Contact wells on a network of wires

(a) A network has the vertices A, B, C, D, E, wires of lengths AB = 1, AC = 1, BD = 1 and CE = 1, and one infinite lead at A, one infinite lead at B and two infinite leads at D. A continuous ψ on it has the energy ∫ψ′² − Σgᵢψ(i)², with g = (2, −2, 1/2, 1, 1/2) at the vertices. Enclose the lowest energy E₀.
(b) As in (a), with g = (2, −2, 1, 1, 1/2).
(c) As in (a), with g = (2, −2, 2, 1, 1/2).

Bounds are rounded outwards (lower ones down, upper ones up). Gaps and percentages come from the rounded numbers as printed.

(a) At fixed values v on the wells, the least ∫(ψ′² + κ²ψ²) is κv·Mv. A stretch of length L adds coth κL to M's diagonal at both ends and −1/sinh κL between them, and a half-line adds 1. So E₀ ≥ −κ² exactly when κM − diag g ≥ 0, and as no off-diagonal entry is positive it is enough that κ(Mv)ᵢ ≥ gᵢvᵢ for one positive v. Rational e^κ makes M rational.

κ = ln 3 gives (coth, 1/sinh) = (5/4, 3/4) for L = 1. With v = (1, 1, 1, 1, 1),
  2 ln 3 ≥ 2, as (Mv)₁ = 7/2 − 3/4 − 3/4 = 2
  2 ln 3 ≥ −2, as (Mv)₂ = −3/4 + 7/2 − 3/4 = 2
  ln 3 ≥ 1/2, as (Mv)₃ = −3/4 + 5/2 − 3/4 = 1
  (5/2) ln 3 ≥ 1, as (Mv)₄ = −3/4 + 13/4 = 5/2
  (1/2) ln 3 ≥ 1/2, as (Mv)₅ = −3/4 + 5/4 = 1/2
so E₀ ≥ −ln²3 > −1.207.

κ = ln(9/4) gives (coth, 1/sinh) = (97/65, 72/65) for L = 1. With v = (19, 4, 22, 2, 28),
  (3049/65) ln(9/4) ≥ 38, as (Mv)₁ = 4921/65 − 288/65 − 1584/65 = 3049/65
  −(476/65) ln(9/4) ≥ −8, as (Mv)₂ = −1368/65 + 1036/65 − 144/65 = −476/65
  (68/5) ln(9/4) ≥ 11, as (Mv)₃ = −1368/65 + 4268/65 − 2016/65 = 68/5
  (166/65) ln(9/4) ≥ 2, as (Mv)₄ = −288/65 + 454/65 = 166/65
  (1132/65) ln(9/4) ≥ 14, as (Mv)₅ = −1584/65 + 2716/65 = 1132/65
so E₀ ≥ −ln²(9/4) > −0.658.

κ = ln(11/5) gives (coth, 1/sinh) = (73/48, 55/48) for L = 1. Then v = (4, 1, 4, 1, 5) has Mv = (167/16, −27/16, 89/48, 19/8, 145/48), and κv·Mv = (167/4 − 27/16 + 89/12 + 19/8 + 725/48) ln(11/5) < 32 − 2 + 8 + 1 + 25/2 = Σgv². So E₀ ≤ −ln²(11/5) < −0.621.

So −0.658 ≤ E₀ ≤ −0.621, a gap of 5.7% of |E₀|. Numerically (uncertified) E₀ ≈ −0.6483. On the same scale the lower bounds −1.207 and −0.658 miss it by 86% and 1.5%, and the upper by 4.2%.

(b) κ = ln(8/3) gives (coth, 1/sinh) = (73/55, 48/55) for L = 1. With v = (4, 1, 6, 1, 7),
  (468/55) ln(8/3) ≥ 8, as (Mv)₁ = 804/55 − 48/55 − 288/55 = 468/55
  −(39/55) ln(8/3) ≥ −2, as (Mv)₂ = −192/55 + 201/55 − 48/55 = −39/55
  (348/55) ln(8/3) ≥ 6, as (Mv)₃ = −192/55 + 876/55 − 336/55 = 348/55
  (27/11) ln(8/3) ≥ 1, as (Mv)₄ = −48/55 + 183/55 = 27/11
  (223/55) ln(8/3) ≥ 7/2, as (Mv)₅ = −288/55 + 511/55 = 223/55
so E₀ ≥ −ln²(8/3) > −0.963.

κ = ln(5/2) gives (coth, 1/sinh) = (29/21, 20/21) for L = 1. Then v = (4, 1, 6, 1, 6) has Mv = (176/21, −1, 148/21, 17/7, 18/7), and κv·Mv = (704/21 − 1 + 296/7 + 17/7 + 108/7) ln(5/2) < 32 − 2 + 36 + 1 + 18 = Σgv². So E₀ ≤ −ln²(5/2) < −0.839.

So −0.963 ≤ E₀ ≤ −0.839, a gap of 14% of |E₀|. Numerically (uncertified) E₀ ≈ −0.8650. On the same scale the lower bound misses it by 11%, and the upper by 3.0%.

(c) κ = ln 5 gives (coth, 1/sinh) = (13/12, 5/12) for L = 1. With v = (1, 1, 1, 1, 1),
  (7/3) ln 5 ≥ 2, as (Mv)₁ = 19/6 − 5/12 − 5/12 = 7/3
  (7/3) ln 5 ≥ −2, as (Mv)₂ = −5/12 + 19/6 − 5/12 = 7/3
  (4/3) ln 5 ≥ 2, as (Mv)₃ = −5/12 + 13/6 − 5/12 = 4/3
  (8/3) ln 5 ≥ 1, as (Mv)₄ = −5/12 + 37/12 = 8/3
  (2/3) ln 5 ≥ 1/2, as (Mv)₅ = −5/12 + 13/12 = 2/3
so E₀ ≥ −ln²5 > −2.591.

κ = ln(7/2) gives (coth, 1/sinh) = (53/45, 28/45) for L = 1. With v = (9, 2, 23, 1, 19),
  (659/45) ln(7/2) ≥ 18, as (Mv)₁ = 151/5 − 56/45 − 644/45 = 659/45
  (22/45) ln(7/2) ≥ −4, as (Mv)₂ = −28/5 + 302/45 − 28/45 = 22/45
  (1654/45) ln(7/2) ≥ 46, as (Mv)₃ = −28/5 + 2438/45 − 532/45 = 1654/45
  (29/15) ln(7/2) ≥ 1, as (Mv)₄ = −56/45 + 143/45 = 29/15
  (121/15) ln(7/2) ≥ 19/2, as (Mv)₅ = −644/45 + 1007/45 = 121/15
so E₀ ≥ −ln²(7/2) > −1.570.

κ = ln(10/3) gives (coth, 1/sinh) = (109/91, 60/91) for L = 1. Then v = (1, 0, 2, 0, 2) has Mv = (27/13, −60/91, 256/91, 0, 14/13), and κv·Mv = (27/13 + 512/91 + 28/13) ln(10/3) < 2 + 8 + 2 = Σgv². So E₀ ≤ −ln²(10/3) < −1.449.

So −1.570 ≤ E₀ ≤ −1.449, a gap of 7.9% of |E₀|. Numerically (uncertified) E₀ ≈ −1.5356. On the same scale the lower bounds −2.591 and −1.570 miss it by 69% and 2.2%, and the upper by 5.6%.